How a potential on C2 polarizes the rest of 3-chlorophenol

3-Chlorophenol, C₆H₅ClO, is the planar ring C(OH)–CH–C(Cl)–CH–CH–CH, numbered 1 to 6 in that order, with O7 on C1 and Cl8 on C3. The ring atoms lie on a circle in the yz plane, with z pointing from its centre to C1 and numbers increasing from +z towards +y, and outside bonds are radial (120° angles within substituents, O–H turned towards the next ring atom). It has C1–C2 = 1.41, C2–C3 = 1.40, C3–C4 = 1.40, C4–C5 = 1.40, C5–C6 = 1.40, C6–C1 = 1.40, C1–O7 = 1.35, C3–Cl8 = 1.75, O–H = 0.97 and C–H = 1.09 Å. Ĥ is the Coulomb Hamiltonian of 10 π electrons (56 more are frozen) in 8 orbitals: π₁² π₂² π₃² π₄² π₅² of Hartree–Fock (RHF) in cc-pVDZ, and the 3 virtual π combinations closest to the STO-3G space. Its rounded integrals define a finite-basis problem, not the continuum one. Energies are in Eh, with totals counted from E(RHF) = −764.502 Eh. The Fock levels are π₁ −0.600 (60% on O7), π₂ −0.528 (38% on Cl8), π₃ −0.456 (47% on Cl8), π₄ −0.344 (35% on C2), π₅ −0.320 (31% on C4), π₆ 0.216 (28% on C3), π₇ 0.231 (35% on C1) and π₈ 0.446 (18% each on C1 and C6). Percentages are uncertified weights of orbitals on atoms and, below, of vectors in excitations i → a of the RHF determinant (only the largest are listed).

ψ is the lowest of 1176 ¹A′ states (in Cs), with energy E₀. Let O_b be the number of π electrons on atom b, in Löwdin-orthogonalized projections of the valence STO-3G functions. Adding −εO_a to Ĥ, where a is C2, changes ⟨O_b⟩ by εR_b to first order. Bound R_b, first when b is Cl8. Bounds are rounded outwards. Widths are taken from the printed bounds; other table entries, intermediate steps and diagnostics use unrounded values.

As an exception, the self-response's ratio to the uncoupled one comes from the printed numbers. Its range is rounded outwards.

R_b = 2⟨f|K⁻¹|g⟩, where K = Ĥ − E₀, and f and g are the parts of O_aψ and O_bψ orthogonal to ψ. An untimed diagonalization, then verified, supplies ψ and the gap in K ⪰ Δ for each symmetry in which f has a part:
symmetry | states | lowest state | Δ | f consists of | ‖f‖ | ‖g‖ | ⟨f, g⟩
¹A′ | 1175 | 42% π₅ → π₆ | 0.235 | 29% π₄ → π₆ and 20% π₄ → π₈ | 0.603 | 0.1929 | −0.0064

For any x and y, with residuals r = f − Kx and s = g − Ky, J = ⟨f, y⟩ + ⟨x, s⟩ is off by ⟨r|K⁻¹|s⟩. As ‖2K⁻¹ − 1/Δ‖ ≤ 1/Δ, R_b lies in 2J + (⟨r, s⟩ ± ‖r‖‖s‖)/Δ (Barnsley–Robinson). With x = y = 0 this is (−0.006409 ± 0.6030×0.1929)/0.235 ≈ [−0.53, 0.47]. Taking x = f/ω, with f's mean excitation energy ω = 0.500, and y likewise, gives −0.0434 + (0.0001128 ± 0.1512×0.03729)/0.235 ≈ [−0.067, −0.018]. Later rows make J stationary in larger spaces: the span of O_cψ over all atoms c, or excitations of the determinant. Widths are relative to the uncertified R_b = −0.0450.
x and y | dimension | ms | 2J | centre shift | ± | R_b | relative width | R_a
x = y = 0 | 0 | 10 | 0 | −0.027 | 0.495 | [−0.53, 0.47] | 2220% | [0.00, 3.10]
x ∝ f, y ∝ g | 1 | 12 | −0.0434 | 0.0005 | 0.024 | [−0.067, −0.018] | 109% | [1.45, 1.65]
span of all O_cψ | 7 | 13 | −0.0416 | −0.0037 | 0.0182 | [−0.064, −0.027] | 82% | [1.47, 1.64]
singles | 15 | 21 | −0.038 | −0.017 | 0.195 | [−0.25, 0.15] | 889% | [1.30, 2.44]
up to doubles | 135 | 20 | −0.039 | −0.014 | 0.138 | [−0.20, 0.09] | 644% | [1.38, 2.18]
up to triples | 465 | 27 | −0.0447 | −0.0011 | 0.0111 | [−0.057, −0.034] | 51% | [1.532, 1.585]
up to quadruples | 900 | 49 | −0.04486 | −0.00049 | 0.00361 | [−0.0490, −0.0417] | 16% | [1.536, 1.556]
up to quintuples | 1125 | 70 | −0.044979 | −0.000014 | 0.000062 | [−0.04506, −0.04493] | 0.29% | [1.53895, 1.53914]

The 7 vectors made from the correlated ψ give an interval 7.8 times narrower than the 135 excitations of the determinant.

For all atoms, beside the uncertified sum over uncoupled RHF orbitals:
b | bonds from C2 | ⟨f, g⟩ | uncoupled | x ∝ f, y ∝ g | span of all O_cψ | up to quintuples | first of all the trial spaces to fix the sign
C2 | 0 | 0.3636 | 1.490 | [1.45, 1.65] | [1.47, 1.64] | [1.53895, 1.53914] | x ∝ f, y ∝ g
C1 | 1 | −0.1585 | −0.527 | [−0.75, −0.53] | [−0.73, −0.56] | [−0.63432, −0.63405] | x ∝ f, y ∝ g
C3 | 1 | −0.1678 | −0.586 | [−0.77, −0.58] | [−0.75, −0.60] | [−0.66688, −0.66675] | x ∝ f, y ∝ g
C4 | 2 | 0.0062 | 0.012 | [0.00, 0.19] | [0.02, 0.18] | [0.09355, 0.09367] | span of all O_cψ
C6 | 2 | 0.0065 | 0.011 | [−0.02, 0.18] | [0.00, 0.17] | [0.07934, 0.07948] | up to triples
O7 | 2 | −0.0143 | −0.066 | [−0.132, −0.045] | [−0.125, −0.065] | [−0.09456, −0.09427] | x ∝ f, y ∝ g
Cl8 | 2 | −0.0064 | −0.036 | [−0.067, −0.018] | [−0.064, −0.027] | [−0.04506, −0.04493] | x ∝ f, y ∝ g
C5 | 3 | −0.0294 | −0.298 | [−0.36, −0.18] | [−0.36, −0.20] | [−0.271686, −0.271615] | x ∝ f, y ∝ g

Alternation of the sign with the number of bonds provably fails at O7 and Cl8. By the best bounds on R_a, the self-response is 1.03 to 1.04 times the uncoupled one.